Consistent marginals for the spin-(1, ½) Heisenberg cross-coupled ladder with four-spin exchange

Each cell n ∈ ℤ has spins aₙ and bₙ of lengths 1 and ½ (ħ = 1), and

H = Σₙ [aₙ·aₙ₊₁ + bₙ·bₙ₊₁ + 0.75 aₙ·bₙ − 0.25 [aₙ·bₙ₊₁ + bₙ·aₙ₊₁ + (aₙ·aₙ₊₁)(bₙ·bₙ₊₁)]].

Bound the ground-state energy per cell, e, by requiring a cluster's density matrix to look translation invariant.

Gaps and percentages come from the printed, rounded numbers, unless stated otherwise.

On the consecutive sites b₁, a₂, b₂, a₃, b₃, a₄ (written b₁…a₄), sharing each term equally among its copies gives

K = (1/2) (a₂·a₃ + a₃·a₄ + b₁·b₂ + b₂·b₃) + (3/8) (a₂·b₂ + a₃·b₃) − (1/4) [a₂·b₃ + (a₂·a₃)(b₂·b₃)] − (1/12) (b₁·a₂ + b₂·a₃ + b₃·a₄),

whose translates add up to H. The lowest sectors of K begin at −2.445 for total spin ½ (13 multiplets), −2.7075 for 3/2 (17) and −1.619 for 5/2 (12). So e ≥ −2.7075 (bounds are verified and rounded outwards). Averaged over translations, the true state has the same reduced density matrix (marginal) on b₁…a₃ and b₂…a₄, and minimizing ⟨K⟩ under that condition raises the bound to −2.6690. To see what matters, each row below requires one more operator to have the same mean on all its copies in the cluster. Each was picked for its gain and simplicity, from up to 13 tried at that step.

operator | copies' means in the previous optimal density matrix | e ≥ | part of the full gain so far | lost if only this row is dropped (from unrounded values)
bₙ·bₙ₊₁ | −0.34, −0.48 | −2.6983 | 24% | 73%
bₙ·aₙ₊₁ | 0.436, 0.410, 0.451 | −2.6828 | 64% | 37%
aₙ·aₙ₊₁ | −1.49, −1.26 | −2.6718 | 93% | 0.5%
bₙ·aₙ₊₂ | −0.400, −0.426 | −2.6713 | 94% | 3%
(aₙ·aₙ₊₁)² | 2.511, 2.491 | −2.6711 | 95% | 2%
{bₙ·aₙ₊₁, aₙ₊₁·aₙ₊₂} (anticommutator) | −1.053, −1.040 | −2.6707 | 96% | 2%
{bₙ·aₙ₊₂, aₙ₊₂·aₙ₊₁} (anticommutator) | 1.008, 1.029 | −2.6704 | 96% | 0.8%

The multipliers of these conditions add terms that cancel between translates. Rounded, they give the certificate

K′ = 0.6 a₂·a₃ + 0.4 a₃·a₄ + 0.78 b₁·b₂ + 0.22 b₂·b₃ + 0.375 a₂·b₂ + 0.375 a₃·b₃ − 0.25 a₂·b₃ + 0.02 b₁·a₂ − 0.73 b₂·a₃ + 0.46 b₃·a₄ − 0.25 (a₂·a₃)(b₂·b₃) + 0.1 b₁·a₃ − 0.1 b₂·a₄ + 0.08 (a₂·a₃)² − 0.08 (a₃·a₄)² − 0.16 {b₁·a₂, a₂·a₃} + 0.16 {b₂·a₃, a₃·a₄} − 0.04 {b₁·a₃, a₃·a₂} + 0.04 {b₂·a₄, a₄·a₃}.

The lowest sectors of K′ begin at −2.666 for total spin ½, −2.67063 for 3/2 and −1.579 for 5/2. So e ≥ −2.6707. The last row's −2.6704 uses the multipliers before rounding, and the full −2.6690 uses all the conditions, in separate certificates.

Matrix-product states of bond dimension χ give e ≤ −2.281 (χ = 2), −2.457 (χ = 4), −2.497 (χ = 8), −2.512 (χ = 16) and −2.515 (χ = 32). The best product state found has −1.938, so the correlation energy is about 0.577. The table's three lower bounds impose no condition, equal means for the terms of H, and equal marginals. The gap from the third to −2.515 is given relative to the correlation energy.

best cluster tried of each length | states | no condition | terms of H | marginals | gap | time
a₁…b₂ | 36 | −3.425 | −3.425 | −3.425 | 158% | 0.04 s
a₁…a₃ | 108 | −2.882 | −2.847 | −2.846 | 57% | 0.06 s
b₁…a₄ | 216 | −2.7075 | −2.6718 | −2.6690 | 27% | 0.08 s
b₁…b₄ | 432 | −2.714 | −2.663 | −2.650 | 23% | 0.1 s
a₁…b₄ | 1296 | −2.764 | −2.650 | −2.650 | 23% | 0.3 s
a₁…a₅ | 3888 | −2.653 | −2.590 | −2.583 | 12% | 6 s

Hence −2.583 ≤ e ≤ −2.515. The lower bound comes from the marginals on a₁…a₅, by a separate certificate that is not printed. On a₁…a₅, operators outside H close 9% of the gap left at −2.590.

uncertified mean (a selection) | optimum on 6 spins | on 9 | trial state
aₙ·aₙ₊₁ | −1.393 | −1.344 | −1.300
bₙ·bₙ₊₁ | −0.401 | −0.379 | −0.366
aₙ·bₙ | −0.640 | −0.645 | −0.648
aₙ·bₙ₊₁ | 0.484 | 0.454 | 0.442
bₙ·aₙ₊₁ | 0.439 | 0.454 | 0.442
(aₙ·aₙ₊₁)(bₙ·bₙ₊₁) | 0.656 | 0.594 | 0.571
bₙ·aₙ₊₂ | −0.418 | −0.438 | −0.379
(aₙ·aₙ₊₁)² | 2.505 | 2.406 | 2.337

The optimum has entropy 2.18 bits on b₁…a₄ but 2.57 on b₁…a₃, a drop that no translation-invariant state can have. On a₁…a₅ the drop is 0.66 bits.

With coefficient g on O = (aₙ·aₙ₊₁)(bₙ·bₙ₊₁), equal marginals within a₁…b₄ and freshly optimized trial states with χ ≤ 16 give:

g | e ≥ | e ≤ | product state | gap | ⟨O⟩ at the optimum | in the trial state
−0.125 | −2.572 | −2.442 | −1.906 | 24% | 0.623 | 0.557
−0.25 | −2.650 | −2.512 | −1.938 | 24% | 0.637 | 0.569
−0.375 | −2.731 | −2.584 | −1.969 | 24% | 0.650 | 0.580
−0.5 | −2.813 | −2.657 | −2.000 | 24% | 0.663 | 0.590
−0.75 | −2.981 | −2.807 | −2.063 | 23% | 0.685 | 0.608